Critical couplings of the well e^(−r) + 4e^(−3r), from Birman–Schwinger traces

In the continuum in three dimensions, H = −∇² − g v(r) (ħ = 1, mass ½), with v(r) = e^(−r) + 4e^(−3r). Bound states with ℓ = 0 appear at couplings g₁ < g₂ < …. Bound the first two from the sums Tₙ = Σⱼ gⱼ⁻ⁿ, then repeat for v multiplied by e^(−r) and for v multiplied by r.

Bounds are rounded outwards (lower ones down, upper ones up). Percentages come from the printed numbers.

At zero energy the reduced radial function obeys f″ = −g v f. Starting from f(∞) = 1, it is regular when the Jost function D(g) = f(0) vanishes. In f = Σ(−g)ⁿfₙ, with f₀ = 1, each fₙ₊₁ is v fₙ integrated twice from infinity. With D = Σ(−g)ⁿdₙ:

v f₀ = e^(−r) + 4e^(−3r)
f₁ = e^(−r) + 4e^(−3r)/9
d₁ = 1 + 4/9 = 13/9 ≈ 1.444444
v f₁ = e^(−2r) + 40e^(−4r)/9 + 16e^(−6r)/9
f₂ = e^(−2r)/4 + 5e^(−4r)/18 + 4e^(−6r)/81
d₂ = 1/4 + 5/18 + 4/81 = 187/324 ≈ 0.5771605
v f₂ = e^(−3r)/4 + 23e^(−5r)/18 + 94e^(−7r)/81 + 16e^(−9r)/81
f₃ = e^(−3r)/36 + 23e^(−5r)/450 + 94e^(−7r)/3969 + 16e^(−9r)/6561
d₃ = 1/36 + 23/450 + 94/3969 + 16/6561 = 3375991/32148900 ≈ 0.1050111
v f₃ = e^(−4r)/36 + 73e^(−6r)/450 + 22636e^(−8r)/99225 + 31240e^(−10r)/321489 + 64e^(−12r)/6561
f₄ = e^(−4r)/576 + 73e^(−6r)/16200 + 5659e^(−8r)/1587600 + 1562e^(−10r)/1607445 + 4e^(−12r)/59049
d₄ = 1/576 + 73/16200 + 5659/1587600 + 1562/1607445 + 4/59049 ≈ 0.01084625
d₅ ≈ 0.0007201338, d₆ ≈ 0.00003328445

Decimals are shown rounded, and later steps use unrounded values. D is the determinant Π(1 − g/gⱼ) of a positive kernel, so T₁ = d₁, T₂ = d₁T₁ − 2d₂, and so on by Newton's identities:

T₂ = 169/81 − 187/162 = 151/162 ≈ 0.9320988
T₃ = 1963/1458 − 2431/2916 + 3375991/10716300 = 2217529/2679075 ≈ 0.8277219
T₄ ≈ 1.1955983 − 0.5379706 + 0.1516827 − 0.0433850 ≈ 0.7659254
T₅ ≈ 0.7144228, T₆ ≈ 0.6675329

Positivity means Tₙ^(−1/n) < g₁ < Tₙ₋₁/Tₙ. By Bonferroni's inequalities, the first zero of D cut off at order n is a lower bound for odd n and an upper one for even n. A validated node count gives 1.06970804 < g₁ < 1.06970805, and brackets give each printed bound's relative error, from the middle of that interval.

n | Tₙ^(−1/n) | Tₙ₋₁/Tₙ | zero at order n
1 | 0.69 (35%) | none | 0.69 (35%)
2 | 1.035 (3.2%) | 1.55 (45%) | none
3 | 1.0650 (0.44%) | 1.127 (5.4%) | 1.046 (2.2%)
4 | 1.06894 (0.072%) | 1.081 (1.1%) | 1.0716 (0.18%)
5 | 1.06956 (0.014%) | 1.0721 (0.22%) | 1.069615 (0.0087%)
6 | 1.069681 (0.0025%) | 1.07025 (0.051%) | 1.0697115 (0.00032%)

Four traces also define a 2×2 Ritz problem, (T₁ − gT₂)(T₃ − gT₄) = (T₂ − gT₃)², or g² − 11.62782g + 11.34902 = 0. Its roots G₁ ≈ 1.0755 and G₂ ≈ 10.552 give g₁ ≤ 1.0755, 1.9 times closer than T₃/T₄, and g₂ ≤ 10.56. Taking G₂⁻⁴ ≈ 0.0000807 out of T₄ raises that trace's bound from 1.068940 to g₁ ≥ 1.068968, which removes 3.6% of its error. Taking G₁⁻² ≈ 0.86453 out of T₂ gives g₂ ≥ 3.84, which is 18% below the node count's g₂ ≈ 4.6551.

For v multiplied by e^(−r):
v f₀ = e^(−2r) + 4e^(−4r)
f₁ = e^(−2r)/4 + e^(−4r)/4
d₁ = 1/4 + 1/4 = 1/2 = 0.5
v f₁ = e^(−4r)/4 + 5e^(−6r)/4 + e^(−8r)
f₂ = e^(−4r)/64 + 5e^(−6r)/144 + e^(−8r)/64
d₂ = 1/64 + 5/144 + 1/64 = 19/288 ≈ 0.06597222
v f₂ = e^(−6r)/64 + 7e^(−8r)/72 + 89e^(−10r)/576 + e^(−12r)/16
f₃ = e^(−6r)/2304 + 7e^(−8r)/4608 + 89e^(−10r)/57600 + e^(−12r)/2304
d₃ = 1/2304 + 7/4608 + 89/57600 + 1/2304 = 151/38400 ≈ 0.003932292
v f₃ = e^(−8r)/2304 + 5e^(−10r)/1536 + 439e^(−12r)/57600 + 127e^(−14r)/19200 + e^(−16r)/576
f₄ = e^(−8r)/147456 + e^(−10r)/30720 + 439e^(−12r)/8294400 + 127e^(−14r)/3763200 + e^(−16r)/147456
d₄ = 1/147456 + 1/30720 + 439/8294400 + 127/3763200 + 1/147456 = 107939/812851200 ≈ 0.0001327906
T₂ = 1/4 − 19/144 = 17/144 ≈ 0.1180556
T₃ = 17/288 − 19/576 + 151/12800 = 1453/38400 ≈ 0.03783854
T₄ = 1453/76800 − 323/41472 + 151/76800 − 107939/203212800 = 510709/40642560 ≈ 0.01256587
Then g² − 35.11317g + 96.33841 = 0, so 2.9868 ≤ g₁ ≤ 3.000 and, from T₂, 12.0 ≤ g₂ ≤ 32.2.

For v multiplied by r:
v f₀ = r e^(−r) + 4r e^(−3r)
f₁ = (2 + r)e^(−r) + (8/27 + 4r/9)e^(−3r)
d₁ = 2 + 8/27 = 62/27 ≈ 2.296296
v f₁ = (2r + r²)e^(−2r) + (224r/27 + 40r²/9)e^(−4r) + (32r/27 + 16r²/9)e^(−6r)
f₂ = (7/8 + r + r²/4)e^(−2r) + (157/432 + 43r/54 + 5r²/18)e^(−4r) + (14/729 + 16r/243 + 4r²/81)e^(−6r)
d₂ = 7/8 + 157/432 + 14/729 = 14669/11664 ≈ 1.257630
d₃ ≈ 0.3001545, d₄ ≈ 0.03984906
T₂ = 3844/729 − 14669/5832 = 1787/648 ≈ 2.757716
T₃ = 55397/8748 − 454739/157464 + 201071869792697/223298222175000 ≈ 4.345105
T₄ ≈ 9.977648 − 3.468187 + 0.6892436 − 0.1593962 ≈ 7.039308
Then g² − 7.853425g + 4.455870 = 0, so 0.61393 ≤ g₁ ≤ 0.6157 and, from T₂, 2.89 ≤ g₂ ≤ 7.24.

In these two cases node counts give g₁ ≈ 2.9882 and 0.61409, and g₂ ≈ 14.454 and 3.4170, so g₂/g₁ goes from 4.35 to 4.84 and 5.56. Bargmann's 1/T₁ now falls short of g₁ by 33% and 29%, and T₂^(−1/2) by 2.6% and 1.9%.